Raising a lower bound a few operators at a time: one C=C bond and one lone pair of vinyl chloride with its C1–C2 bond stretched to 2.20 Å

Vinyl chloride (C₂H₃Cl, SMILES C=CCl, with its heavy atoms numbered from the left), with its C1–C2 bond stretched from 1.32 to 2.20 Å. We keep 6 electrons in 5 atom-centred combinations of RHF/6-31G* orbitals, and freeze the other 26. They are 1 = sp(C1→C2), 2 = sp(C2→C1), 3 = p(Cl), 4 = p(C1), 5 = p(C2).

Let a_p and b_p remove an up and a down electron from orbital p, and E_pq = a_p†a_q + b_p†b_q. Then H = Σ h_pq E_pq + ½ Σ (pq|rs) (E_pq E_rs − δ_qr E_ps) is defined by these rounded integrals, with h_pq = h_qp and (pq|rs) = (qp|rs) = (rs|pq). Any others are set to zero. That can drop small repulsion integrals, apart from their mean field, which we add to h. With that and the rounding, this H is only a model of the active space. Energies are in millihartree.
h11 = −1891, h22 = −2254, h33 = −1823, h44 = −1655, h55 = −1987, h12 = −181, h34 = −6, h35 = −79, h45 = −6
(11|11) = 647, (11|22) = 351, (11|33) = 170, (11|44) = 520, (11|55) = 275, (22|22) = 704, (22|33) = 252, (22|44) = 280, (22|55) = 555, (33|33) = 537, (33|44) = 150, (33|55) = 272, (44|44) = 545, (44|55) = 230, (55|55) = 592
(12|12) = 8, (14|14) = 38, (15|15) = 2, (24|24) = 2, (25|25) = 75, (35|35) = 3, (45|45) = 3
(11|12) = −10, (11|34) = 4, (11|35) = −2, (11|45) = −10, (22|34) = 3, (22|35) = −7, (22|45) = −12, (33|45) = −3, (44|12) = −13, (44|34) = 4, (44|35) = −2, (44|45) = −11, (55|12) = −3, (55|34) = 3, (55|35) = −2, (55|45) = −17
(12|45) = 3, (14|15) = 2, (14|25) = 9, (15|25) = 5, (23|25) = −4

E₀ is the lowest energy of this finite-basis H for 6 electrons with total spin 0. ⟨H⟩ is linear in the moments γ_pq = ⟨E_pq⟩ and Γ(pq|rs) = ⟨E_pq E_rs⟩ − δ_qr γ_ps, the spin-free one- and two-electron reduced density matrices (RDMs). As H is real, we can take the state to be real, with γ_pq = γ_qp and Γ(pq|rs) = Γ(rs|pq) = Γ(qp|sr). Minimizing ⟨H⟩ over all values of the moments that meet a chosen set of necessary conditions is a semidefinite program, and gives a lower bound (the variational 2-RDM method, or bootstrap).

Our operators are the excitations E_pq, the triplet excitations M_pq = √6 b_p†a_q, the singlet pairs S_pq = b_q a_p + b_p a_q, the triplet pairs T_pq = √6 a_q a_p, the hole pairs S† and T†, and c_p = √2 a_p and c†. The square roots only clear fractions. Averaging a state over all directions of its spin leaves γ and Γ unchanged, so we always do so, for trial states too. Then γ and Γ determine the averages of our operators' products. Normal ordering gives
⟨E_pq†E_rs⟩ = δ_pr γ_qs + Γ(qp|rs)
⟨M_pq†M_rs⟩ = 3δ_pr γ_qs − Γ(qp|rs) − 2Γ(qs|rp)
⟨S_pq†S_rs⟩ = Γ(pr|qs) + Γ(ps|qr)
For holes, add 2δ_pq w_rs + 2δ_rs w_pq − δ_ps w_rq − δ_rq w_ps to each Γ(pq|rs), where w = δ − γ.

The N-representability conditions that we impose are:
- Sum rules, two for the number of electrons and one for the total spin: Σ γ_pp = 6, Σ_r Γ(pq|rr) = 5γ_pq and Σ_r Γ(pr|rq) = −γ_pq.
- Box bounds: 0 ≤ γ_pp ≤ 2, 0 ≤ Γ(pp|qq) ≤ 4, and any other γ is within ±1 and Γ within ±2.
- ⟨A†A⟩ ≥ 0 for each single operator A above.
- The square O†O has ⟨O†O⟩ ≥ 0 for every real combination O of the operators in a chosen basis, so that their moment matrix ⟨A†B⟩ is positive semidefinite. It has a block for each type of operator, and the constant 1 counts as type E. Complete blocks give the P (S, T), Q (S†, T†) and G (E, M) conditions.

This H is small enough to diagonalize, so we do that first. To make a trial state, we take the main kets of the exact lowest state, and optimize and round their amplitudes. This trial state, which we don't normalize, gives an upper bound. In its kets, pq creates the singlet pair a_p†b_q† + a_q†b_p†, and pp creates a_p†b_p†.
ψ = 50|12 33 45⟩ + 38|22 33 45⟩ + 24|11 33 45⟩ + 24|22 33 44⟩ + 14|12 33 44⟩ + 14|12 33 55⟩ + 13|11 33 55⟩ − 12|12 34 55⟩ + 10|14 25 33⟩ − 8|22 34 55⟩ − 7|11 34 55⟩ + 7|22 33 55⟩ + 7|22 35 44⟩ + 5|11 33 44⟩ + 5|12 35 44⟩ + 2|11 35 44⟩ − 2|14 23 55⟩
Its energy is U ≈ −7403.826, and its correlation energy, counted from the determinant of its most occupied natural orbitals, is 136. The orbitals hold 0.85, 1.15, 1.94, 1.04 and 1.02 electrons. By the gap we mean U minus the lower bound, and by a gain or loss a rise or fall of the lower bound. We also solve with complete blocks beforehand, and use that bound and E₀ to judge our progress and decide when to stop.

We start with the operators that act on a single orbital:
Complete blocks: c, c†
Block E: 1, E11, E22, E33, E44, E55
Block M: M11, M22, M33, M44, M55
Block S: S11, S22, S33, S44, S55
Block S†: S11†, S22†, S33†, S44†, S55†
The bound is then −8010.

At each step we look for single operators or small groups that would rule out the current minimizer, and shortlist them, mainly by cheap estimates that use ψ. We try each candidate by solving again, and keep the one that raises the bound most per operator. Those that we show or work through are picked afterwards: the winner, and a sample that favours large gains and violations. Choices are made before rounding, and ties or very near ties are broken arbitrarily. Gains, losses and computed bounds follow from the rounded gaps, so a very small gain or loss shows as zero. Moments, matrix entries, weights and other diagnostics are each rounded from unrounded values, so they can disagree in the last digits, or show as zero when small. Numbers are computed in floating point unless they are called proved. Proved bounds are rounded outwards, and the windows between them come from the printed numbers, as do percentages. By the minimizer we mean the optimal moments, taken near their analytic centre if they aren't unique.

In tables, O combines the new operators, and perhaps some already in the basis, so that its square has a negative average at the minimizer.

Steps 1 to 11, showing only what we keep:
step | gap | add | O | ⟨O†O⟩ | in ψ | gain
1 | 606 | E54 | E54 − E55 + 0.6 E33 | −7.3 | 1.7 | 87
2 | 519 | E12 | E12 − 0.9 E11 + 0.7 E54 | −6.8 | 1.2 | 87
3 | 432 | E21 | E21 − E22 + 0.8 E54 | −4.6 | 1.4 | 104
4 | 328 | E45 | E44 − 0.8 E45 | −1.1 | 0.87 | 38
5 | 289.5 | S12† | S55† + 0.9 S12† | −5.6 | 1.3 | 37.3
6 | 252.2 | M35 | M33 − M35 | −13 | 0.3 | 30.8
7 | 221.4 | M12 | M12 − 0.8 M55 + 0.6 M22 | −4.4 | 1.7 | 22.3
8 | 199.1 | M45 | M45 − 0.8 M12 | −4.0 | 1.7 | 33.4
9 | 165.7 | E43 | E43 + 0.9 E44 − 0.6 E33 | −5.2 | 0.91 | 20.1
10 | 145.6 | S35† | S35† − 0.9 S22† | −6.8 | 0.34 | 18.5
11 | 127.1 | E25, E41, E52 | E41 + 0.9 E25 + 0.5 E52 | −4.5 | 0.33 | 54.4

Step 12. The gap is 72.7. We try 29 candidates, and show 7.
The off-diagonal moments that lower the minimizer's energy most, relative to ψ, are Γ(22|35) = 2 (0.28 in ψ; coefficient −14 in ⟨H⟩, counting every term with this moment), Γ(25|25) = −0.17 (0.00 in ψ; coefficient 75 in ⟨H⟩) and Γ(25|52) = −0.89 (−0.73 in ψ; coefficient 75 in ⟨H⟩).
add | O | ⟨O†O⟩ | in ψ | gain
E15 | E41 + 0.8 E15 | −2.6 | 0.75 | 11.0
E32 | E32 + 0.9 E52 | −1.4 | 0.18 | 9.7
E51 | E25 + E52 − 0.6 E51 | −0.43 | 0.38 | 4.4
S12 | S11 + 0.8 S44 − 0.7 S12 | −0.87 | 0.25 | 8.9
S45 | S11 + 0.9 S45 | −5.4 | 1.8 | 6.9
S45† | S11† + 0.9 S45† | −5.0 | 2.3 | 10.6
T23†, T25† | T23† − 0.7 T25† | −1.9 | 1.2 | 5.7
We keep E15, which moves an electron from p(C2) to sp(C1→C2).

The dual solution is a certificate: it writes ⟨H⟩ as the bound plus nonnegative terms, such as weighted squares. A term's slack is its value in ψ, so the slacks add up to the gap and show where the bound, or ψ, falls short. In a tight certificate, an operator's square can therefore have a large weight only if the operator nearly annihilates ψ. A certificate's split into squares isn't unique, so squares that we quote in different places can come from different splits. If a square averages to −v at the minimizer, forcing it up to zero should raise the bound by about kv²/2, where k is its stiffness. A new operator often gains more than that, since it allows other squares too. One extra solve gives the stiffness of every square: 1/k = gᵀ(∇²Φ)⁻¹g, where g is the gradient of that average with respect to the independent moments, and Φ = −μ Σ log det is the interior-point solver's barrier, summed over the blocks and scalar inequalities, at the central path's point with μ = gap/200. These estimates can be a poor guide, so we leave them out at steps where box bounds account for much of the gap.

Step 13. The gap is 61.7. We try 28 candidates, and show 13.
Slack in each block or other part of the certificate, leaving out any that rounds to zero: box bounds 10, single operators 2, E 33, M 8, S 5, S† 3, c† 1.
Terms with most slack, taking at most one from each block: the square of E25 + 0.62 E52 + 0.16 E15 + 0.13 E41 with weight 55 has 17; 6.0(2 − Γ(22|35)) has 10.
(a) The minimizer has Γ(14|42) = −0.79 (−0.49 in ψ; coefficient 0 in ⟨H⟩) and Γ(11|12) = 0.43 (0.35 in ψ; coefficient −20 in ⟨H⟩). For A = M21, B = M11 and C = M44,
⟨A†A⟩ = 3γ11 − 2Γ(11|22) − Γ(12|21) = 0.78
⟨A†B⟩ = −3Γ(11|12) = −1.29, ⟨B†B⟩ = 3γ11 − 3Γ(11|11) = 1.89
⟨A†C⟩ = −Γ(12|44) − 2Γ(14|42) = 0.69, ⟨B†C⟩ = −Γ(11|44) − 2Γ(14|41) = 0.81, ⟨C†C⟩ = 3γ44 − 3Γ(44|44) = 2.53
So O = A + 0.7B − 0.4C has ⟨O†O⟩ = −0.70, against 0.32 in ψ.
Adding M21 would give the enlarged matrix the lowest eigenvalue −0.63, whose eigenvector's square has stiffness 0.10, which suggests a gain of less than 0.1. It gains 10.0.
(b) The minimizer has Γ(22|35) = 2 (0.28 in ψ; coefficient −14 in ⟨H⟩), Γ(22|33) = 2.18, Γ(22|55) = 1.06, Γ(23|32) = −1.13, Γ(23|52) = −0.87 and Γ(25|52) = −0.89. For O = S25 − 0.7 S23,
⟨O†O⟩ = [Γ(22|55) + Γ(25|52)] + 0.49[Γ(22|33) + Γ(23|32)] − 1.4[Γ(22|35) + Γ(23|52)] = 0.17 + 0.51 − 1.58 = −0.90, against 0.70 in ψ.
Adding S23 and S25 would give eigenvalue −0.60 and stiffness 170, so we expect 31. They gain 8.0, though neither helps alone.
(c) The minimizer has Γ(22|35) = 2 (0.28 in ψ; coefficient −14 in ⟨H⟩). For A = S23† and B = S25†,
⟨A†A⟩ = 2 − γ22 − γ33 + Γ(22|33) + Γ(23|32) = 0.00
⟨A†B⟩ = −γ35 + Γ(22|35) + Γ(23|52) = 0.83, ⟨B†B⟩ = 2 − γ22 − γ55 + Γ(22|55) + Γ(25|52) = 0.01
So O = A − B has ⟨O†O⟩ = −1.7, against 0.38 in ψ.
Adding S23† and S25† would give eigenvalue −0.83 and stiffness 140, so we expect 48. They gain 9.6, though neither helps alone.
Gains from other candidates: E14 → 2.1; E32 → 9.4; E35 → 10.6; E51 → 10.1; E53 → 10.2; M32 and M52 → 9.9; S12 → 9.3; S45 → 1.7; S45† → 2.5; T13† and T15† → 0.6.
We keep E35, which moves an electron from p(C2) to p(Cl). Since E35 puts an electron into the nearly full p(Cl), it nearly annihilates ψ, and its square averages to only 0.076 there. The new certificate has E35 in the square of E35 + 0.34 E55 + 0.11 E11 − 0.9 + …, with weight 48, and its cross terms with E35 supply −86 of the coefficient −158 of γ35 in ⟨H⟩.

Step 14. The gap is 51.1. We try 26 candidates, and show 10.
(a) The minimizer has Γ(14|42) = −0.79 (−0.49 in ψ; coefficient 0 in ⟨H⟩) and Γ(45|45) = 0.02 (0.08 in ψ; coefficient 3 in ⟨H⟩). For A = M54, B = M45, C = M44 and D = M12,
⟨A†A⟩ = 3γ44 − 2Γ(44|55) − Γ(45|54) = 0.64
⟨A†B⟩ = −3Γ(45|45) = −0.05, ⟨B†B⟩ = 3γ55 − 2Γ(44|55) − Γ(45|54) = 0.57
⟨A†C⟩ = −3Γ(44|45) = −1.21, ⟨B†C⟩ = 3γ45 − 3Γ(44|45) = 0.73, ⟨C†C⟩ = 3γ44 − 3Γ(44|44) = 2.49
⟨A†D⟩ = −Γ(12|45) − 2Γ(15|42) = −0.06, ⟨B†D⟩ = −Γ(12|54) − 2Γ(14|52) = −0.39, ⟨C†D⟩ = −Γ(12|44) − 2Γ(14|42) = 0.69, ⟨D†D⟩ = 3γ22 − 2Γ(11|22) − Γ(12|21) = 1.52
So O = A − 0.9B + 0.8C − 0.5D has ⟨O†O⟩ = −0.66, against 0.47 in ψ.
Adding M54 would give eigenvalue −0.30 and stiffness 0.26, so we expect less than 0.1. It gains 0.4.
(b) The minimizer has Γ(14|42) = −0.79 (−0.49 in ψ; coefficient 0 in ⟨H⟩) and Γ(11|12) = 0.43 (0.35 in ψ; coefficient −20 in ⟨H⟩). For A = M21, B = M11 and C = M44,
⟨A†A⟩ = 3γ11 − 2Γ(11|22) − Γ(12|21) = 0.78
⟨A†B⟩ = −3Γ(11|12) = −1.29, ⟨B†B⟩ = 3γ11 − 3Γ(11|11) = 1.88
⟨A†C⟩ = −Γ(12|44) − 2Γ(14|42) = 0.69, ⟨B†C⟩ = −Γ(11|44) − 2Γ(14|41) = 0.80, ⟨C†C⟩ = 3γ44 − 3Γ(44|44) = 2.49
So O = A + 0.7B − 0.4C has ⟨O†O⟩ = −0.71, against 0.32 in ψ.
Adding M21 would give eigenvalue −0.72 and stiffness 0.073, so we expect less than 0.1. It gains 10.1.
Gains from other candidates: E13 → 0.0; E24 → 0.0; E51 → 9.7; M43 → 0.1; M53 → 0.2; S12 → 9.6; S14† and S24† → 4.6; T14 and T24 → 0.5.
We keep M21, which moves an electron from sp(C1→C2) to sp(C2→C1) and flips its spin. To see why M21 and M22 go together, note that M21|11 33 45⟩ = M22|12 33 45⟩. These kets have amplitudes 24 and 50 in ψ, so they cancel in M21 − 0.48 M22. Its square averages to 0.080 in ψ, against 0.62 for M21 alone. The new certificate has M21 in the square of M21 − 0.84 M22 − 0.67 M12 + 0.37 M11 + …, with weight 25, and its cross terms with M21 supply −126 of the coefficient −362 of γ12 in ⟨H⟩.

Step 15. The gap is 41.0. We try 27 candidates, and show 8.
Slack by part: single operators 3.0, E 21.4, M 6.3, S 4.8, S† 5.4, c† 0.1.
Terms with most slack: the square of E25 + 0.65 E52 + 0.32 E41 + 0.3 E15 with weight 39 has 8; the square of S22† + 0.62 S55† + 0.35 S44† − 0.26 S11† + … with weight 12 has 5; the square of S11 + 0.61 S44 − 0.3 S22 + 0.22 S55 with weight 16 has 5.
(a) The minimizer has γ45 = 0.63 (0.58 in ψ; coefficient −12 in ⟨H⟩) and Γ(44|45) = 0.28 (0.33 in ψ; coefficient −22 in ⟨H⟩). For A = M45, B = M33, C = M44 and D = M53,
⟨A†A⟩ = 3γ55 − 2Γ(44|55) − Γ(45|54) = 0.49
⟨A†B⟩ = −Γ(33|45) − 2Γ(34|53) = 0.02, ⟨B†B⟩ = 3γ33 − 3Γ(33|33) = 0.26
⟨A†C⟩ = 3γ45 − 3Γ(44|45) = 1.06, ⟨B†C⟩ = −Γ(33|44) − 2Γ(34|43) = −0.14, ⟨C†C⟩ = 3γ44 − 3Γ(44|44) = 2.50
⟨A†D⟩ = −3Γ(35|45) = −0.29, ⟨B†D⟩ = −3Γ(33|35) = −0.87, ⟨C†D⟩ = −2Γ(34|45) − Γ(35|44) = 0.68, ⟨D†D⟩ = 3γ33 − 2Γ(33|55) − Γ(35|53) = 2.86
So O = A + 0.7B − 0.5C + 0.4D has ⟨O†O⟩ = −0.23, against 0.30 in ψ.
Adding M53 would give eigenvalue −0.19 and stiffness 21, so we expect 0.4. It gains 0.6.
(b) The minimizer has Γ(15|25) = 0.27 (0.00 in ψ; coefficient 10 in ⟨H⟩), Γ(25|25) = −0.20 (0.00 in ψ; coefficient 75 in ⟨H⟩), Γ(25|52) = −0.83 (−0.73 in ψ; coefficient 75 in ⟨H⟩), γ11 = 0.90, γ12 = 0.87, γ22 = 1.11, γ55 = 1.02, Γ(15|51) = −0.21 and Γ(15|52) = −0.37. For O = E52 + 0.9 E25 − 0.8 E51,
⟨O†O⟩ = [γ22 + Γ(25|52)] + 0.81[γ55 + Γ(25|52)] + 0.64[γ11 + Γ(15|51)] + 1.8Γ(25|25) − 1.6[γ12 + Γ(15|52)] − 1.44Γ(15|25) = 0.28 + 0.15 + 0.44 − 0.36 − 0.80 − 0.39 = −0.68, against 0.31 in ψ.
Adding E51 would give eigenvalue −0.32 and stiffness 97, so we expect 5.0. It gains 7.4.
Gains from other candidates: E24 → 0.9; E32 → 0.0; M34 → 0.1; S12 → 6.6; S45 → 0.3; S45† → 3.6.
We keep E51, which moves an electron from sp(C1→C2) to p(C2). Note that E52|22 33 45⟩ = E51|12 33 45⟩. These kets have amplitudes 38 and 50 in ψ, so they cancel in E52 − 0.76 E51. Its square averages to 0.067 in ψ, against 0.43 for E52 alone. The new certificate has E51 in the square of E25 + 0.74 E52 − 0.55 E51 + 0.53 E15 + …, with weight 29.

Step 16. The gap is 33.6. We try 26 candidates, and show 9.
(a) The minimizer has Γ(12|43) = −0.52 (−0.12 in ψ; coefficient 0 in ⟨H⟩) and Γ(11|34) = 0.07 (−0.14 in ψ; coefficient 8 in ⟨H⟩). For A = M34, B = M12 and C = M11,
⟨A†A⟩ = 3γ44 − 2Γ(33|44) − Γ(34|43) = 0.10
⟨A†B⟩ = −Γ(12|43) − 2Γ(13|42) = 0.52, ⟨B†B⟩ = 3γ22 − 2Γ(11|22) − Γ(12|21) = 1.43
⟨A†C⟩ = −Γ(11|34) − 2Γ(13|41) = −0.38, ⟨B†C⟩ = 3γ12 − 3Γ(11|12) = 1.53, ⟨C†C⟩ = 3γ11 − 3Γ(11|11) = 1.95
So O = A − 0.8B + 0.6C has ⟨O†O⟩ = −1.0, against 0.19 in ψ.
Adding M34 would give eigenvalue −0.80 and stiffness 0.028, so we expect less than 0.1. It gains 0.6.
(b) The minimizer has Γ(14|14) = −0.19 (0.00 in ψ; coefficient 38 in ⟨H⟩), Γ(14|24) = 0.27 (0.00 in ψ; coefficient 0 in ⟨H⟩), Γ(11|11) = 0.24, Γ(11|12) = 0.35, Γ(11|22) = 0.67, Γ(12|21) = 0.62 and Γ(44|44) = 0.21. For O = S11 + 0.9 S44 − 0.7 S12,
⟨O†O⟩ = 2Γ(11|11) + 1.62Γ(44|44) + 0.49[Γ(11|22) + Γ(12|21)] + 3.6Γ(14|14) − 2.8Γ(11|12) − 2.52Γ(14|24) = 0.48 + 0.34 + 0.63 − 0.68 − 0.98 − 0.68 = −0.89, against 0.30 in ψ.
Adding S12 would give eigenvalue −0.52 and stiffness 44, so we expect 5.9. It gains 4.1.
Gains from other candidates: E14 → 3.0; E23 → 0.3; E34 → 0.7; E53 → 0.8; M54 → 2.0; S34 → 0.0; S13† and S23† → 0.2.
We keep S12, which takes a singlet pair from sp(C1→C2) and sp(C2→C1). The operator S12 − 1.2 S11 takes an electron from the antibonding combination of sp(C2→C1) and sp(C1→C2), φ2 − 1.2φ1 (where φ_p is orbital p), which holds only 0.09 electrons. So its square averages to only 0.17 in ψ, against 1.3 for S12 alone. The new certificate has S12 in the square of S11 − 0.57 S12 + 0.51 S44 + 0.15 S55 + …, with weight 11.

Step 17. The gap is 29.46. We try 24 candidates, and show 7.
Terms with most slack: the square of E25 + 0.78 E52 − 0.75 E51 − 0.68 E41 + … with weight 20 has 6; the square of M45 + 0.56 M55 + 0.47 M21 + 0.43 M11 + … with weight 11 has 3.2; the square of T12† with weight 67 has 2.8.
(a) The minimizer has Γ(25|52) = −0.833 (−0.73 in ψ; coefficient 75 in ⟨H⟩), γ33 = 1.91, γ35 = 0.288, γ55 = 1.021, Γ(15|32) = −0.13, Γ(15|51) = −0.18, Γ(15|52) = −0.395, Γ(23|32) = −1.13 and Γ(23|52) = −0.087. For O = E25 + 0.4 E15 − 0.2 E23,
⟨O†O⟩ = [γ55 + Γ(25|52)] + 0.16[γ55 + Γ(15|51)] + 0.04[γ33 + Γ(23|32)] + 0.8Γ(15|52) − 0.4[γ35 + Γ(23|52)] − 0.16Γ(15|32) = 0.188 + 0.135 + 0.031 − 0.316 − 0.080 + 0.021 = −0.021, against 0.068 in ψ.
Adding E23 would give eigenvalue −0.022 and stiffness 39, so we expect 0.01. It gains 0.29.
(b) The minimizer has Γ(14|41) = −0.72 (−0.59 in ψ; coefficient 38 in ⟨H⟩), γ11 = 0.85, γ12 = 0.86, γ22 = 1.16, Γ(14|42) = −0.45, Γ(14|51) = −0.29, Γ(15|42) = −0.10 and Γ(24|42) = −0.32. For O = E41 − 0.4 E42 + 0.3 E51,
⟨O†O⟩ = [γ11 + Γ(14|41)] + 0.16[γ22 + Γ(24|42)] + 0.09[γ11 + Γ(15|51)] − 0.8[γ12 + Γ(14|42)] + 0.6Γ(14|51) − 0.24Γ(15|42) = 0.130 + 0.134 + 0.060 − 0.328 − 0.174 + 0.024 = −0.154, against 0.023 in ψ.
Adding E42 would give eigenvalue −0.18 and stiffness 18, so we expect 0.29. It gains 2.92.
(c) The minimizer has γ45 = 0.656 (0.58 in ψ; coefficient −12 in ⟨H⟩), γ44 = 1.055 (1.039 in ψ), Γ(44|44) = 0.208, Γ(44|45) = 0.327, Γ(44|55) = 0.95 and Γ(45|54) = 0.69. For O = S44† + 0.4 S45†,
⟨O†O⟩ = [4 − 4γ44 + 2Γ(44|44)] + 0.16[2 − γ44 − γ55 + Γ(44|55) + Γ(45|54)] + 0.8[2Γ(44|45) − 2γ45] = 0.196 + 0.250 − 0.526 = −0.080, against 0.030 in ψ.
Adding S45† would give eigenvalue −0.37 and stiffness 24, so we expect 1.6. It gains 1.69.
Gains from other candidates: E34 → 0.56; M34 → 1.13; M54 → 1.53; S14, S24 and S25 → 3.20.
We keep E42, which moves an electron from sp(C2→C1) to p(C1). The new certificate has E42 in the square of E52 − 0.87 E51 − 0.61 E41 + 0.43 E42, with weight 13.

Step 18. The gap is 26.54. We try 23 candidates, and show 11.
(a) The minimizer has Γ(45|45) = −0.15 (0.08 in ψ; coefficient 3 in ⟨H⟩), γ44 = 1.03, γ45 = 0.67, γ55 = 1.00, Γ(44|55) = 0.90, Γ(45|54) = 0.65, Γ(45|55) = 0.37 and Γ(55|55) = 0.20. For O = M45 − 0.9 M54 + 0.6 M55,
⟨O†O⟩ = [3γ55 − 2Γ(44|55) − Γ(45|54)] + 0.81[3γ44 − 2Γ(44|55) − Γ(45|54)] + 0.36[3γ55 − 3Γ(55|55)] + 5.4Γ(45|45) − 3.6Γ(45|55) − 1.08[3γ45 − 3Γ(45|55)] = 0.55 + 0.52 + 0.86 − 0.81 − 1.33 − 0.97 = −1.18, against 0.22 in ψ.
Adding M54 would give eigenvalue −0.68 and stiffness 21, so we expect 4.9. It gains 3.11.
(b) The minimizer has Γ(25|52) = −0.810 (−0.73 in ψ; coefficient 75 in ⟨H⟩), Γ(14|41) = −0.647 (−0.59 in ψ; coefficient 38 in ⟨H⟩), γ44 = 1.030, γ55 = 1.001 and Γ(14|52) = −0.284. For O = E25 + 0.7 E14,
⟨O†O⟩ = [γ55 + Γ(25|52)] + 0.49[γ44 + Γ(14|41)] + 1.4Γ(14|52) = 0.191 + 0.188 − 0.398 = −0.019, against 0.13 in ψ.
Adding E14 would give eigenvalue −0.080 and stiffness 450, so we expect 1.4. It gains 2.73.
(c) The minimizer has Γ(44|44) = 0.20 and Γ(44|45) = 0.30. For O = S55 + 0.9 S44 − 0.7 S45,
⟨O†O⟩ = 2Γ(55|55) + 1.62Γ(44|44) + 0.49[Γ(44|55) + Γ(45|54)] + 3.6Γ(45|45) − 2.8Γ(45|55) − 2.52Γ(44|45) = 0.40 + 0.32 + 0.76 − 0.54 − 1.04 − 0.76 = −0.86, against 0.15 in ψ.
Adding S45 would give eigenvalue −0.40 and stiffness 36, so we expect 2.9. It gains 2.46.
Gains from other candidates: E24 → 2.50; E34 → 0.85; M31, M41 and M42 → 0.00; M34 → 1.81; M43 → 1.00; M53 → 0.58; S45† → 3.09; T14, T24 and T25 → 2.33.
We keep M54, which moves an electron from p(C1) to p(C2) and flips its spin. The new certificate has M54 in the square of M45 + 0.69 M11 + 0.56 M55 − 0.32 M54 + …, with weight 7.9, and its cross terms with M54 supply −8.5 of the coefficient −12 of γ45 in ⟨H⟩.

Step 19. The gap is 23.43. We try 23 candidates, and show 9.
Slack by part: single operators 2.8, E 14.1, M 4.0, S 0.7, S† 1.7, c† 0.1.
(a) The minimizer has Γ(12|34) = −0.64 (−0.18 in ψ; coefficient 0 in ⟨H⟩), γ11 = 0.87, γ44 = 1.04, Γ(12|21) = 0.57 and Γ(34|43) = −0.88. For O = E34 + 0.4 E21,
⟨O†O⟩ = [γ44 + Γ(34|43)] + 0.16[γ11 + Γ(12|21)] + 0.8Γ(12|34) = 0.160 + 0.230 − 0.512 = −0.122, against 0.19 in ψ.
Adding E34 would give eigenvalue −0.47 and stiffness 5.6, so we expect 0.62. It gains 0.71.
(b) The minimizer has Γ(14|42) = −0.57 (−0.49 in ψ; coefficient 0 in ⟨H⟩) and Γ(14|41) = −0.68 (−0.59 in ψ; coefficient 38 in ⟨H⟩). For A = S14† and B = S24†,
⟨A†A⟩ = 2 − γ11 − γ44 + Γ(11|44) + Γ(14|41) = 0.23
⟨A†B⟩ = −γ12 + Γ(12|44) + Γ(14|42) = −0.50, ⟨B†B⟩ = 2 − γ22 − γ44 + Γ(22|44) + Γ(24|42) = 0.76
So O = A + 0.6B has ⟨O†O⟩ = −0.10, against 0.040 in ψ.
Adding S14† and S24† would give eigenvalue −0.065 and stiffness 350, so we expect 0.74. They gain 0.65, though neither helps alone.
(c) The minimizer has Γ(14|41) = −0.68 (−0.59 in ψ; coefficient 38 in ⟨H⟩) and Γ(25|52) = −0.81 (−0.73 in ψ; coefficient 75 in ⟨H⟩). For A = E41, B = E25, C = E14 and D = E52,
⟨A†A⟩ = γ11 + Γ(14|41) = 0.19
⟨A†B⟩ = Γ(14|25) = −0.019, ⟨B†B⟩ = γ55 + Γ(25|52) = 0.20
⟨A†C⟩ = Γ(14|14) = −0.071, ⟨B†C⟩ = Γ(14|52) = −0.249, ⟨C†C⟩ = γ44 + Γ(14|41) = 0.36
⟨A†D⟩ = Γ(14|52) = −0.249, ⟨B†D⟩ = Γ(25|25) = −0.04, ⟨C†D⟩ = Γ(14|25) = −0.02, ⟨D†D⟩ = γ22 + Γ(25|52) = 0.36
So O = A + 0.9B + 0.8C + 0.7D has ⟨O†O⟩ = −0.17, against 0.21 in ψ.
Adding E14 would give eigenvalue −0.075 and stiffness 200, so we expect 0.56. It gains 2.02.
Gains from other candidates: E24 → 1.99; M34 → 0.10; S14, S15 and S25 → 0.83; S45† → 0.59; T14, T24 and T25 → 1.33; T34† and T35† → 0.37.
We keep E14, which moves an electron from p(C1) to sp(C1→C2). The new certificate has E14 in the square of E25 + 0.37 E15 + 0.27 E14 + 0.17 E52 + …, with weight 59, and its cross terms with E14 supply 5.6 of the coefficient 18 of Γ(14|25) in ⟨H⟩.

Step 20. The gap is 21.41. We try 23 candidates, and show 9.
Off the diagonal, the energy is lowered most by γ35 = 0.30 (0.24 in ψ; coefficient −158 in ⟨H⟩), Γ(25|52) = −0.81 (−0.73 in ψ; coefficient 75 in ⟨H⟩), Γ(14|41) = −0.71 (−0.59 in ψ; coefficient 38 in ⟨H⟩) and Γ(25|25) = −0.04 (0.00 in ψ; coefficient 75 in ⟨H⟩).
add | lowest eigenvector of the enlarged matrix | eigenvalue −v | eigenvector's square in ψ | k | kv²/2 | gain
E24 | 0.7 E14 + 0.5 E24 − 0.4 E25 − 0.4 E15 + … | −0.14 | 0.040 | 190 | 1.9 | 2.51
E34 | 0.7 E34 + 0.5 E21 + 0.3 E12 + 0.2 E54 + … | −0.39 | 0.17 | 4.3 | 0.33 | 0.59
E53 | 0.5 E21 − 0.5 E55 + 0.4 E53 − 0.3 E22 + … | −0.11 | 0.22 | 47 | 0.28 | 0.80
M32, M41 | 0.9 M32 − 0.5 M41 | −0.44 | 0.17 | 0.066 | 0.01 | 0.00
M34 | 0.7 M34 − 0.5 M21 − 0.4 M12 + 0.2 M54 + … | −0.60 | 0.059 | 0.015 | <0.01 | 0.08
M43 | 0.6 M45 + 0.4 M21 + 0.3 M12 − 0.3 M43 + … | −0.18 | 0.11 | 0.12 | <0.01 | 0.25
M53 | 0.6 M33 − 0.4 M21 − 0.3 M12 + 0.3 M53 + … | −0.063 | 0.11 | 23 | 0.05 | 0.21
S34† | 0.6 S34† − 0.4 S44† − 0.4 S11† − 0.4 S12† + … | −0.066 | 0.018 | 0.041 | <0.01 | 0.02
S45† | 0.8 S44† + 0.4 S45† + 0.3 S11† + 0.3 S55† + … | −0.10 | 0.016 | 110 | 0.55 | 0.80
We keep E24, which moves an electron from p(C1) to sp(C2→C1). Note that E14|22 33 45⟩ = −E24|12 33 45⟩. These kets have amplitudes 38 and 50 in ψ, so they cancel in E14 + 0.76 E24. Its square averages to 0.072 in ψ, against 0.45 for E14 alone. The new certificate has E24 in the square of E14 + 0.66 E24 − 0.3 E15 − 0.08 E25 + …, with weight 25, and its cross terms with E24 supply −2.7 of the coefficient −12 of γ45 in ⟨H⟩.

Step 21. The gap is 18.90. We try 22 candidates, and show 9.
(a) The minimizer has Γ(12|45) = 0.10 (0.39 in ψ; coefficient 6 in ⟨H⟩). For A = S14, B = S25 and C = S15,
⟨A†A⟩ = Γ(11|44) + Γ(14|41) = 0.19
⟨A†B⟩ = Γ(12|45) + Γ(15|42) = −0.07, ⟨B†B⟩ = Γ(22|55) + Γ(25|52) = 0.32
⟨A†C⟩ = Γ(11|45) + Γ(14|51) = 0.30, ⟨B†C⟩ = Γ(12|55) + Γ(15|52) = 0.47, ⟨C†C⟩ = Γ(11|55) + Γ(15|51) = 0.76
So O = A + B − 0.8C has ⟨O†O⟩ = −0.38, against 0.26 in ψ.
Adding S14, S15 and S25 would give eigenvalue −0.14 and stiffness 140, so we expect 1.4. They gain 1.00, though none of them helps alone.
(b) The minimizer has Γ(12|33) = 1.60 (1.73 in ψ; coefficient 0 in ⟨H⟩) and Γ(33|35) = 0.31 (0.24 in ψ; coefficient 0 in ⟨H⟩). For A = M33, B = M21, C = M12 and D = M53,
⟨A†A⟩ = 3γ33 − 3Γ(33|33) = 0.29
⟨A†B⟩ = −Γ(12|33) − 2Γ(13|32) = 0.14, ⟨B†B⟩ = 3γ11 − 2Γ(11|22) − Γ(12|21) = 0.61
⟨A†C⟩ = −Γ(12|33) − 2Γ(13|32) = 0.14, ⟨B†C⟩ = −3Γ(12|12) = −0.76, ⟨C†C⟩ = 3γ22 − 2Γ(11|22) − Γ(12|21) = 1.58
⟨A†D⟩ = −3Γ(33|35) = −0.92, ⟨B†D⟩ = −Γ(12|53) − 2Γ(13|52) = 0.05, ⟨C†D⟩ = −Γ(12|35) − 2Γ(15|32) = 0.00, ⟨D†D⟩ = 3γ33 − 2Γ(33|55) − Γ(35|53) = 2.93
So O = A − 0.6B − 0.3C + 0.3D has ⟨O†O⟩ = −0.18, against 0.058 in ψ.
Adding M53 would give eigenvalue −0.15 and stiffness 140, so we expect 1.6. It gains 1.65.
Gains from other candidates: E23 → 0.00; E34 → 0.51; M32 and M41 → 0.00; M34 → 0.75; S13† and S23† → 0.69; T12† and T45† → 0.98; T34† and T35† → 0.64.
We keep M53, which moves an electron from p(Cl) to p(C2) and flips its spin. The new certificate has M53 in the square of M11 + 0.94 M22 + 0.9 M44 + 0.86 M55 − 0.28 M53 + …, with weight 59, and its cross terms with M53 supply −85 of the coefficient −158 of γ35 in ⟨H⟩.

Step 22. The gap is 17.25. We try 23 candidates, and show 6.
add | eigenvector | −v | in ψ | k | kv²/2 | gain
E13 | 0.8 E14 + 0.5 E24 + 0.4 E25 + 0.1 E13 + … | −0.011 | 0.016 | 2.1 | <0.01 | 0.00
E34 | 0.7 E34 + 0.5 E21 − 0.3 E22 + 0.2 E11 + … | −0.46 | 0.055 | 0.86 | 0.09 | 0.58
S45† | 0.9 S44† + 0.3 S45† + 0.2 S11† + 0.2 S12† + … | −0.076 | 0.014 | 320 | 0.92 | 1.00
E53 | 0.5 E55 + 0.5 E22 − 0.4 E33 − 0.3 E53 + … | −0.053 | 0.021 | 270 | 0.38 | 1.00
M32, M41, M42 | 0.8 M32 − 0.6 M41 + 0.3 M42 | −0.91 | 0.088 | 0.040 | 0.02 | 0.00
M34 | 0.7 M34 − 0.7 M21 − 0.1 M12 + 0.1 M22 + … | −0.65 | 0.025 | 0.011 | <0.01 | 0.55
We keep S45†, which puts a singlet pair into p(C1) and p(C2). Note that S44†|12 33 55⟩ = −S45†|12 33 45⟩. These kets have amplitudes 14 and 50 in ψ, so they cancel in S44† + 0.28 S45†. Its square averages to 0.015 in ψ, against 0.16 for S44† alone. The new certificate has S45† in the square of S44† + 0.44 S11† + 0.33 S45† + 0.31 S12† + …, with weight 16, and its cross terms with S45† supply 3.4 of the coefficient 18 of Γ(14|25) in ⟨H⟩.

Step 23. The gap is 16.25. We try 22 candidates, and show 7.
Terms with most slack: the square of E44 + 0.91 E11 − 0.48 E55 − 0.82 + … with weight 125 has 3.8; the square of M21 − 0.8 M45 + 0.62 M11 + 0.41 M44 + … with weight 6.8 has 1.3.
add | eigenvector | −v | in ψ | k | kv²/2 | gain
E13 | 0.8 E14 + 0.5 E24 + 0.3 E25 + 0.09 E13 + … | −0.0088 | 0.017 | 2.4 | <0.01 | 0.00
E53 | 0.5 E22 + 0.5 E55 − 0.3 E33 − 0.3 E53 + … | −0.052 | 0.021 | 240 | 0.32 | 0.90
M32, M52 | M32 + 0.3 M52 | −0.051 | 0.011 | 420 | 0.55 | 0.43
M34 | 0.7 M34 − 0.6 M21 − 0.2 M12 + 0.1 M45 + … | −0.60 | 0.045 | 0.011 | <0.01 | 0.37
M43 | 0.7 M12 + 0.4 M45 − 0.3 M43 − 0.3 M11 + … | −0.12 | 0.12 | 0.040 | <0.01 | 0.01
S14, S24, S25 | 0.8 S14 − 0.5 S24 + 0.4 S25 | −0.11 | 0.066 | 310 | 1.9 | 1.71
S34 | 0.6 S11 − 0.6 S12 + 0.4 S44 + 0.1 S34 + … | −0.010 | 0.030 | 0.20 | <0.01 | 0.00
We keep E53, which moves an electron from p(Cl) to p(C2).

With 25 operators added, the bound is −7419.18 and the gap is 15.35. We stop here to keep the program small.

To judge what completing one block would gain, we can add up kv²/2 over the negative eigenvectors that it would have at the last minimizer:
block | lowest eigenvalue | Σ kv²/2 | gain
E | −0.41 | 0.32 | 3.40
M | −0.85 | 0.03 | 4.24
S | −0.31 | 0.01 | 3.46
S† | −0.45 | 0.01 | 4.52
T | −0.13 | <0.01 | 0.82
T† | −0.33 | <0.01 | 1.96
Completing every block, which gives all of P, Q and G, would leave a gap of 6.83. Adding the T1 and T2 conditions as well, ⟨O†O + OO†⟩ ≥ 0 for every cubic O, would leave 1.546.

To see which of the first 18 choices still matter, we take each out of the final basis in turn:
operators | gain when added | loss if removed now
E54 | 87 | 8.30
E12 | 87 | 45.6
E21 | 104 | 36.4
E45 | 38 | 8.95
S12† | 37.3 | 3.58
M35 | 30.8 | 3.20
M12 | 22.3 | 1.22
M45 | 33.4 | 1.95
E43 | 20.1 | 20.5
S35† | 18.5 | 16.1
E25, E41, E52 | 54.4 | 32.3
E15 | 11.0 | 6.89
E35 | 10.6 | 0.81
M21 | 10.1 | 2.48
E51 | 7.4 | 3.62
S12 | 4.1 | 0.26
E42 | 2.92 | 3.35
M54 | 3.11 | 0.56

The sum-of-squares certificate for the conditions that we chose, rounded to rational numbers and verified in exact arithmetic, proves E₀ ≥ −7419.18. These are some of its main squares:
weight | operator | slack
246 | E11 + 0.7 E44 + 0.29 E21 − 1.78 + … | 1.4
152 | E22 + 0.62 E55 − 0.32 E21 − 1.7 + … | 1.3
73 | E25 + 0.39 E15 + 0.38 E52 + 0.32 E14 + … | 2.6
45 | E14 + 0.69 E24 − 0.3 E15 − 0.14 E52 + … | 1.8
43 | M11 + 0.83 M44 + 0.81 M22 + 0.8 M55 + … | 0.3
15 | S22† + 0.97 S12† + 0.57 S11† + 0.33 S55† + … | 0.5
The operator E22 − 1.2 E21 takes an electron from the antibonding combination of sp(C2→C1) and sp(C1→C2), φ2 − 1.2φ1, which holds only 0.09 electrons. So its square averages to only 0.29 in ψ, against 1.7 for E22 alone.

With the trial state, we have proved −7419.18 ≤ E₀ ≤ −7403.82, a window of 15.36, or 11% of ψ's correlation energy. Our earlier diagonalization gave E₀ ≈ −7404.99, so the lower bound is off by 14.19 and the upper by 1.17.